Two qubits, and two modes with transverse and quadrature coupling

With Pauli matrices X, Y, Z and untruncated oscillators a and b, in units of a's quantum,
H = 0.5Z₁ + Z₂ + a†a + 1.5b†b + 0.4(X₁ − X₂)(a + a†) + [0.6i(Y₁ + Y₂)b† + h.c.].
Bound the ground energy E from below, by sums of squares and by constraints on the ground state's moments.

Bounds are rounded outwards (lower ones down, upper ones up). Gaps and percentages come from the printed numbers, unless stated otherwise.

H is real and commutes with Z₁Z₂(−1)^(a†a + b†b). A Ritz state with up to 10 quanta gives E ≤ −1.96582528, which is S ≈ 0.466 below the uncoupled level at −1.500. Dropping the squares A†A with A = 0.4(X₁ − X₂) + a and 1.5A†A with A = 0.4i(Y₁ + Y₂) + b leaves −0.8 + 0.5Z₁ + Z₂ + 0.32X₁X₂ − 0.48Y₁Y₂, so E ≥ −2.5000, a gap of 1.1 S.

Any other squares A†A may be dropped too, if what remains acts on the qubits alone. Letting A combine a, a†, b, b† and qubit operators of the same symmetry gives −2.0236, closing 89% of that gap. Further terms in A, the best pair first, with the runners-up in brackets:
Z₁b and Z₁b†: −1.9940, 95% closed (in their place, the pair with Z₁a would reach about −1.9951 and that with Z₁Z₂b −2.0044).
Z₁Z₂a and Z₁Z₂a†: −1.9743, 98% closed (in their place, the pair with Z₂b would reach about −1.9776 and that with Z₂a −1.9789).
Z₁Z₂b and Z₁Z₂b†: −1.9695, 99% closed (in their place, the pair with iX₁Y₂b would reach about −1.9706 and that with Z₂b −1.9708).

Pruned and rounded, such a certificate is H = R + Σ Qᵢⱼvᵢ†vⱼ, with Q positive semidefinite and given by its lower triangle:
v = (X₁, iY₁, X₂, iY₂, a, a†, b, b†, Z₁b, Z₁b†),
Q = [0.475; −0.273, 0.258; 0, 0.043, 0.494; 0.014, 0, −0.5, 0.614; 0.292, −0.099, −0.28, 0.154, 0.912; 0.108, −0.099, −0.12, 0.154, 0, 0.088; 0.068, 0.23, −0.156, 0.469, 0.022, 0.064, 1.225; 0.063, −0.001, 0.156, −0.131, −0.064, −0.022, 0.053, 0.067; 0.258, −0.179, 0.018, 0.013, 0.013, 0.087, 0.023, 0.041, 0.177; −0.111, 0.048, −0.018, 0.013, −0.087, −0.013, −0.041, −0.023, −0.053, 0.031].
Expanding reproduces H's terms with oscillators, for example:
X₁a: 0.292 + 0.108 = 0.4
X₂a: −0.28 − 0.12 = −0.4
iY₁b: −0.258 − 0.111 − 0.23 − 0.001 = −0.6
iY₂b: −0.469 − 0.131 = −0.6
a†a: 0.912 + 0.088 = 1
b†b: 1.225 + 0.067 + 0.177 + 0.031 = 1.5
iY₁a: 0.099 − 0.099 = 0
iY₂a: −0.154 + 0.154 = 0
X₁b: 0.068 + 0.063 − 0.179 + 0.048 = 0
X₂b: −0.156 + 0.156 = 0
What remains is R = −2.027, so E ≥ −2.027. This short version closes 89% of the first gap.

Allowing every A that is linear in the oscillators is the same as minimizing ⟨H⟩ over moments of degree 2 with all ⟨A†A⟩ ≥ 0, and gives −1.965876. An eigenstate also has ⟨[H, O]⟩ = 0, which that optimum violates. Of the most violated cases, these four gain most, with shares from unrounded bounds:
[H, iY₂b] = 0.6 + 0.6Y₁Y₂ + 2X₂b − 1.5iY₂b + 0.8(Z₂ab + Z₂a†b) has the mean −0.0011. Imposed alone, it closes under 1% of what is left.
[H, iY₁Z₂b] = 0.6Z₂ − 0.6iY₁X₂ + X₁Z₂b − 1.5iY₁Z₂b − 0.8(Y₁Y₂ab + Y₁Y₂a†b + Z₁Z₂ab + Z₁Z₂a†b) + 1.2i(Y₁X₂b² − Y₁X₂b†b) has the mean 0.0011. Imposed alone, it closes under 1% of what is left.
[H, X₂b] = 0.6Z₂ − 0.6iY₁X₂ − 1.5X₂b + 2iY₂b − 1.2(Z₂b² − Z₂b†b) has the mean −0.0014. Imposed alone, it closes under 1% of what is left.
[H, X₂a] = 0.4 − 0.4X₁X₂ − X₂a + 2iY₂a − 1.2(Z₂ab − Z₂b†a) has the mean 8.7e-4. Imposed alone, it closes under 1% of what is left.
A ground state has ⟨O†[H, O]⟩ ≥ 0 as well, since O cannot lower its energy. The cases that limit the fourth moments are
O = a²: ⟨0.8(X₁a†²a − X₂a†²a) + 2a†²a²⟩ ≤ 0.
O = ab: ⟨0.6i(Y₁a†b†a + Y₂a†b†a) + 0.4(X₁a†b†b − X₂a†b†b) + 2.5a†b†ab⟩ ≤ 0.
O = b²: ⟨1.2i(Y₁b†²b + Y₂b†²b) + 3b†²b²⟩ ≤ 0.

In the table O runs over the products whose commutator fits the degree, and ⟨Oᵢ†[H, Oⱼ]⟩ is a positive matrix.
constraints | moments | lower bound | gap/S | time
degree 2: squares | 65 | −1.965876 | 1.1e-4 | 10 ms
and [H, O] | 65 | −1.965853 | 5.9e-5 | 10 ms
and O†[H, O] | 65 | −1.965853 | 5.9e-5 | 30 ms
degree 4: squares alone | 291 | −1.965876 | 1.1e-4 | 0.1 s
and O†[H, O] for O = a², ab, b² | 291 | −1.9658295 | 9.1e-6 | 0.1 s
and [H, O] | 291 | −1.96582613 | 1.8e-6 | 0.2 s
and O†[H, O] | 291 | −1.96582529* | 2.1e-8 | 0.5 s
*Proved, but the solver was too inaccurate to tell whether these constraints give more.
Squares of degree 4 alone gain nothing, as their quartic terms cannot cancel. The solver's residuals are bounded with the ground state's ‖aᵏψ‖ ≤ 0.8ᵏ and ‖bᵏψ‖ ≤ 0.8ᵏ, which follow from taking those powers for O. Maximizing ⟨H⟩ under the last row's constraints gives E ≤ −1.9658251 with no trial state.

With ⟨H⟩ held below the Ritz bound, the sixth row encloses these moments of the equal mixture of ground states:
moment | first row's optimum (uncertified) | proved
⟨Z₁⟩ | −0.734 | [−0.7339, −0.7338]
⟨Z₂⟩ | −0.835 | [−0.8352, −0.8351]
⟨X₁a⟩ | −0.235 | [−0.2352, −0.2351]
⟨X₂a⟩ | 0.186 | [0.1860, 0.1862]
⟨iY₁b⟩ | 0.351 | [0.3511, 0.3512]
⟨iY₂b⟩ | 0.294 | [0.2937, 0.2938]
⟨a²⟩ | 0.169 | [0.1684, 0.1686]
⟨a†a⟩ | 0.087 | [0.0865, 0.0866]
⟨b†b⟩ | 0.174 | [0.1736, 0.1738]